Charge transfer with three strictly correlated electrons on 9 sites of a simple cubic lattice

A finite lattice model has three electrons, at most one per site. The sites are A (2,0,0), B (2,1,0), C (3,1,0), D (0,1,1), E (1,1,1), F (2,1,1), G (3,1,1), H (0,1,2), J (1,1,2). The Coulomb pair energy 120/r is rounded to w = 120, 85, 69, 60, 54, 49, 42, 40, 38, 33 at squared distances r² = 1, 2, 3, 4, 5, 6, 8, 9, 10, 13. For 0 ≤ x ≤ 0.5 the mean occupations are ρ = A 0.2, B 0.2, C 0.1 + x, D 0.3, E 0.5 − x, F 0.1 + x, G 0.2, H 0.4, J 1 − x. A plan is a mixture of configurations (lists of occupied sites) with these means, and V(x) is the least mean repulsion of any plan.

The pair energies are
    B   C  D   E   F   G   H   J
A 120  85 49  69  85  69  40  49
B     120 54  85 120  85  42  54
C         38  54  85 120  33  42
D            120  60  40 120  85
E                120  60  85 120
F                    120  54  85
G                         38  54
H                            120

Lower bounds. For a potential u on the sites, let c be the least of repulsion minus summed u over the 84 configurations. Averaging over a plan gives V(x) ≥ c + Σ u_i ρ_i(x), a line of slope u_C + u_F − u_E − u_J. Each u below is optimal at the stated x, and a configuration that attains c is in brackets.
1. At x = 0, u = (22, 29, 0, 83, 138, 69, 18, 109, 160) has c = 183 − 265 = −82 (ADJ) and Σuρ = 318.2 − 229x, so V ≥ 236.2 − 229x.
2. At x = 0.5, u = (7, 28, 0, 11, 58, 58, 11, 0, 40) has c = 179 − 65 = 114 (AFH) and Σuρ = 87.3 − 40x, so V ≥ 201.3 − 40x.
3. Lines 1 and 2 cross at x ≈ 0.18, where u = (18, 25, 0, 29, 80, 65, 14, 55, 102) has c = 183 − 149 = 34 (ADJ) and Σuρ = 190.6 − 117x, so V ≥ 224.6 − 117x.
4. Lines 1 and 3 cross at x ≈ 0.10, where u = (22, 29, 0, 33, 88, 69, 18, 59, 110) has c = 183 − 165 = 18 (ADJ) and Σuρ = 208.2 − 129x, so V ≥ 226.2 − 129x.
5. Lines 2 and 3 cross at x ≈ 0.30, where u = (7, 28, 0, 11, 58, 58, 11, 34, 74) has c = 179 − 99 = 80 (AFH) and Σuρ = 134.9 − 74x, so V ≥ 214.9 − 74x.
6. Lines 3 and 5 cross at x ≈ 0.23, where u = (7, 28, 0, 18, 69, 65, 11, 41, 85) has c = 219 − 157 = 62 (AFJ) and Σuρ = 157 − 89x, so V ≥ 219 − 89x.
7. Lines 5 and 6 cross at x ≈ 0.27, where u = (7, 28, 0, 18, 65, 65, 11, 41, 81) has c = 179 − 113 = 66 (AFH) and Σuρ = 151 − 81x, so V ≥ 217 − 81x.

Upper bounds. At both ends, and wherever the highest line changes, a plan attains it:
x = 0: 0.2 ADJ + 0.2 BHJ + 0.2 EGJ + 0.2 EHJ + 0.1 CEJ + 0.1 DFJ costs 0.2·183 + 0.2·216 + 0.2·234 + 0.2·325 + 0.1·216 + 0.1·230 = 236.2.
Lines 1 and 4, x = 10/100 = 0.1: 0.2 BHJ + 0.2 CEJ + 0.2 DFJ + 0.1 ADJ + 0.1 AHJ + 0.1 EGH + 0.1 EGJ costs 0.2·216 + 0.2·216 + 0.2·230 + 0.1·183 + 0.1·209 + 0.1·183 + 0.1·234 = 213.3.
Lines 4 and 3, x = 1.6/12 = 2/15: 7/30 CEJ + 0.2 BHJ + 1/6 DFJ + 2/15 EGH + 1/15 ADJ + 1/15 AFJ + 1/15 AHJ + 1/15 DGJ costs (7/30)·216 + 0.2·216 + (1/6)·230 + (2/15)·183 + (1/15)·183 + (1/15)·219 + (1/15)·209 + (1/15)·179 = 209.
Lines 3 and 6, x = 5.6/28 = 0.2: 0.2 AFJ + 0.2 BHJ + 0.2 CDJ + 0.2 EGH + 0.1 CEJ + 0.1 DFJ costs 0.2·219 + 0.2·216 + 0.2·165 + 0.2·183 + 0.1·216 + 0.1·230 = 201.2.
Lines 6 and 7, x = 2/8 = 0.25: 0.2 AFJ + 0.2 CDJ + 0.2 EGH + 0.15 BHJ + 0.1 CFJ + 0.05 BDJ + 0.05 CEH + 0.05 DFJ costs 0.2·219 + 0.2·165 + 0.2·183 + 0.15·216 + 0.1·212 + 0.05·193 + 0.05·172 + 0.05·230 = 196.75.
Lines 7 and 5, x = 2.1/7 = 0.3: 0.2 AFJ + 0.2 CDJ + 0.2 EGH + 0.1 BDJ + 0.1 BHJ + 0.1 CFH + 0.1 CFJ costs 0.2·219 + 0.2·165 + 0.2·183 + 0.1·193 + 0.1·216 + 0.1·172 + 0.1·212 = 192.7.
Lines 5 and 2, x = 13.6/34 = 0.4: 0.3 CFH + 0.2 AFJ + 0.2 CDJ + 0.1 BDJ + 0.1 BGJ + 0.1 EGH costs 0.3·172 + 0.2·219 + 0.2·165 + 0.1·193 + 0.1·193 + 0.1·183 = 185.3.
x = 0.5: 0.4 CFH + 0.1 AFJ + 0.1 AGJ + 0.1 BDJ + 0.1 BGJ + 0.1 CDF + 0.1 CDJ costs 0.4·172 + 0.1·219 + 0.1·172 + 0.1·193 + 0.1·193 + 0.1·183 + 0.1·165 = 181.3.
Mixing neighbouring plans attains it in between, so V is exact throughout. Its greatest sag below its end-to-end chord is 13.04, and relative to that the largest gap was 70% with 2 lines, 25% with 3 or 4, 5.5% with 5 and 1.4% with 6.

At a kink two potentials are optimal, so their difference stops a combination of counts n from fluctuating:
x | slope | in every optimal plan
0.1 | −229 → −129 | n(DEHJ) = 2
2/15 | −129 → −117 | n(C) − n(EJ) = −1
0.2 | −117 → −89 | 14n(B) + 11n(CF) + 8n(G) − 3n(H) − 6n(J) = 5, and also n(GJ) = 1
0.25 | −89 → −81 | n(EJ) = 1
0.3 | −81 → −74 | n(ABCG) = 1
0.4 | −74 → −40 | n(HJ) = 1
For any bias b between −229 and −129, V(x) − bx is least at x = 0.1.